Is there a complete gap above band 1 of a body-centred cubic lattice with space group Im3̄m?

An atom in the infinite continuum has H = −∇² + V with

V = −6 (cos 2x cos y cos z + cyclic).

Lengths are in units of a/2π and energies of (2πħ/a)²/2m, for a cube of side a. Reciprocal vectors G = (h, j, l) have integer entries with h + j + l even, and |G|² = h² + j² + l². Bound Δ = min E₂(k) − max E₁(k), over the whole Brillouin zone of the primitive cell. “+ cyclic” adds the two images, under x → y → z → x, of all the terms before it in its sum.

Bounds are rounded outwards (lower ones down, upper ones up), and squared distances are rounded up. Percentages and bounds on Δ come from the printed numbers, unless marked “before rounding” or “by slope”.

Term by term, V ≥ v = −(6×3) = −18. Treated as separate oscillators (uncertified), the wells give Δ ≈ 6.2.

well at (in units of π) | per primitive cell | V | curvatures κ | quanta √(2κ) | lowest level
(0, 0, 0) | 1 | −18.0 | 36.0, 36.0, 36.0 | 8.49, 8.49, 8.49 | −5.3
(0, 1/2, 1) | 6 | −6.0 | 6.00, 6.00, 24.0 | 3.46, 3.46, 6.93 | 0.9

Symmetry and time reversal leave 1/48 of the zone, a tetrahedron with corners Γ = (0, 0, 0), N = (1/2, 1/2, 0), P = (1/2, 1/2, 1/2) and H = (1, 0, 0), where |k|² ≤ 1. Plane waves up to a cutoff give upper bounds. On the rest H(k) ≥ d(G) = (|G| − |k|max)² − 18. If every d exceeds −0.7, subtracting Σ V|G⟩⟨G|V/(d + 0.7) over them (Schur) gives a lower matrix, whose levels below −0.7 are lower bounds at every k. Where a coarse search puts the edges, the two matrices give:

G² up to | waves | least d | E₁ at H | E₂ at Γ
4 | 19 | (√6 − 1.00)² − 18 ≈ −15.9 | ≤ −1.32, no lower bound | ≤ 0.01, no lower bound
10 | 79 | (√12 − 1.00)² − 18 ≈ −11.9 | ≤ −4.79, no lower bound | ≤ −1.18, no lower bound
16 | 141 | (√18 − 1.00)² − 18 ≈ −7.5 | ≤ −5.78, no lower bound | ≤ −1.28, no lower bound
26 | 321 | (√30 − 1.00)² − 18 ≈ 2.0 | [−7.42, −6.40] | [−1.3263, −1.3194]
34 | 429 | (√36 − 1.00)² − 18 ≈ 7.0 | [−6.63, −6.47] | [−1.3219, −1.3202]

With 429 waves, the symmetry points and corners show that Δ ≤ −1.32 + 6.59 = 5.27:

k | levels for V = 0 | E₁ | E₂
Γ | 0, 2 (×12) | [−6.59, −6.49] | [−1.33, −1.32]
N | 1/2 (×2) | [−6.61, −6.48] | [−1.07, −1.06]
P | 3/4 (×4) | [−6.62, −6.47] | [−0.89, −0.88]
H | 1 (×6) | [−6.63, −6.47] | [−0.77, −0.75]

In between, use that H(k) − |k|² is affine in k. Cut the domain into eight cells and freeze the lowest state of each centre. Its energy is at least E₁ and convex in k, so the corners prove E₁ ≤ −6.39:

corners (worst 6 cells) | top Ritz value there
(1/2, 0, 0), (3/4, 1/4, 0), (3/4, 1/4, 1/4), H | −6.40, −6.46, −6.43, −6.39
(1/2, 1/4, 1/4), N, P, (3/4, 1/4, 1/4) | −6.46, −6.40, −6.39, −6.43
(1/4, 1/4, 1/4), N, P, (1/2, 1/4, 1/4) | −6.44, −6.40, −6.39, −6.46
(1/2, 0, 0), N, (1/2, 1/4, 1/4), (3/4, 1/4, 1/4) | −6.40, −6.40, −6.46, −6.43
(1/2, 0, 0), N, (3/4, 1/4, 1/4), (3/4, 1/4, 0) | −6.40, −6.40, −6.43, −6.46
(1/4, 1/4, 0), N, (1/4, 1/4, 1/4), (1/2, 0, 0) | −6.47, −6.40, −6.44, −6.40

For E₂, cut the domain afresh, and in each cell add to the lower matrix a large multiple of the projector on the centre's lowest state. That has rank one, so the least eigenvalue μ is still at most E₂. For any point c, μ − |k − c|² is concave in k, so its least value at the corners bounds the whole cell. With rounded entries this gives E₂ ≥ −1.34:

corners (worst 6 cells) | μ there | c | squared distance to c | least difference
Γ, (1/8, 1/8, 0), (1/8, 1/8, 1/8), (1/8, 0, 0) | −1.33, −1.31, −1.30, −1.32 | (0.02, 0.02, 0.02) | 0.01, 0.03, 0.04, 0.02 | −1.34
(1/8, 0, 0), (1/8, 1/8, 0), (1/8, 1/8, 1/8), (1/4, 0, 0) | −1.32, −1.31, −1.30, −1.29 | (0.12, 0.02, 0.02) | 0.01, 0.02, 0.03, 0.02 | −1.33
(1/8, 1/8, 0), (1/4, 1/4, 0), (1/8, 1/8, 1/8), (1/4, 0, 0) | −1.31, −1.25, −1.30, −1.29 | (0.15, 0.1, 0.02) | 0.01, 0.04, 0.02, 0.03 | −1.32
(1/8, 1/8, 1/8), (1/4, 1/4, 0), (1/4, 1/4, 1/4), (1/4, 0, 0) | −1.30, −1.25, −1.21, −1.29 | (0.17, 0.08, 0.08) | 0.01, 0.05, 0.07, 0.02 | −1.31
(1/4, 0, 0), (1/4, 1/4, 0), (1/4, 1/4, 1/4), (1/2, 0, 0) | −1.29, −1.25, −1.21, −1.16 | (0.25, 0.04, 0.04) | 0.01, 0.05, 0.09, 0.07 | −1.30
(1/4, 1/4, 0), N, (1/4, 1/4, 1/4), (1/2, 0, 0) | −1.25, −1.08, −1.21, −1.16 | (0.28, 0.22, 0.04) | 0.01, 0.13, 0.05, 0.10 | −1.26

Conversely, E₁ ≥ −6.59 at Γ and E₂ ≤ −1.3202 there too, so Δ ≤ 5.2698. The slack is the distance to that, as a share of its size. Now bisect the worst cell repeatedly, each half keeping its parent's bound if that is better. Here the corner values and distances aren't rounded. For comparison, the last column uses only that √(E + 18) has slope at most 1 in k, with at least as many cells.

cells | max E₁ ≤ | min E₂ ≥ | Δ ≥ | slack | time | Δ ≥, by slope
1 + 1 | −6.15 | −1.38 | 4.77 | 9.5% | 0.1 s | −3.23
8 + 8 | −6.39 | −1.33 | 5.06 | 4.0% | 1.3 s | 0.92
40 + 8 | −6.44 | −1.33 | 5.11 | 3.0% | 2.0 s | 2.55

So 5.11 ≤ Δ ≤ 5.2698, and the gap is complete. Before rounding, the cutoff's uncertainty in the two levels behind the upper bound makes up 67% of this interval. Discarding the cells whose bounds rule them out puts the minimum within 0.22 of Γ, up to symmetry. The oscillator estimate is about 1.2 times the gap.

The same proof at other depths gives:

V scaled by | max E₁ | min E₂ | Δ
0.25 | [0.42, 0.43] | [0.35, 0.38] | [−0.08, −0.04]
0.5 | [−1.34, −1.30] | [−0.19, −0.18] | [1.11, 1.16]
0.75 | [−3.77, −3.71] | [−0.73, −0.72] | [2.98, 3.05]
1 | [−6.59, −6.44] | [−1.33, −1.3202] | [5.11, 5.2698]

The gap opens between 0.25 and 0.5 times this depth.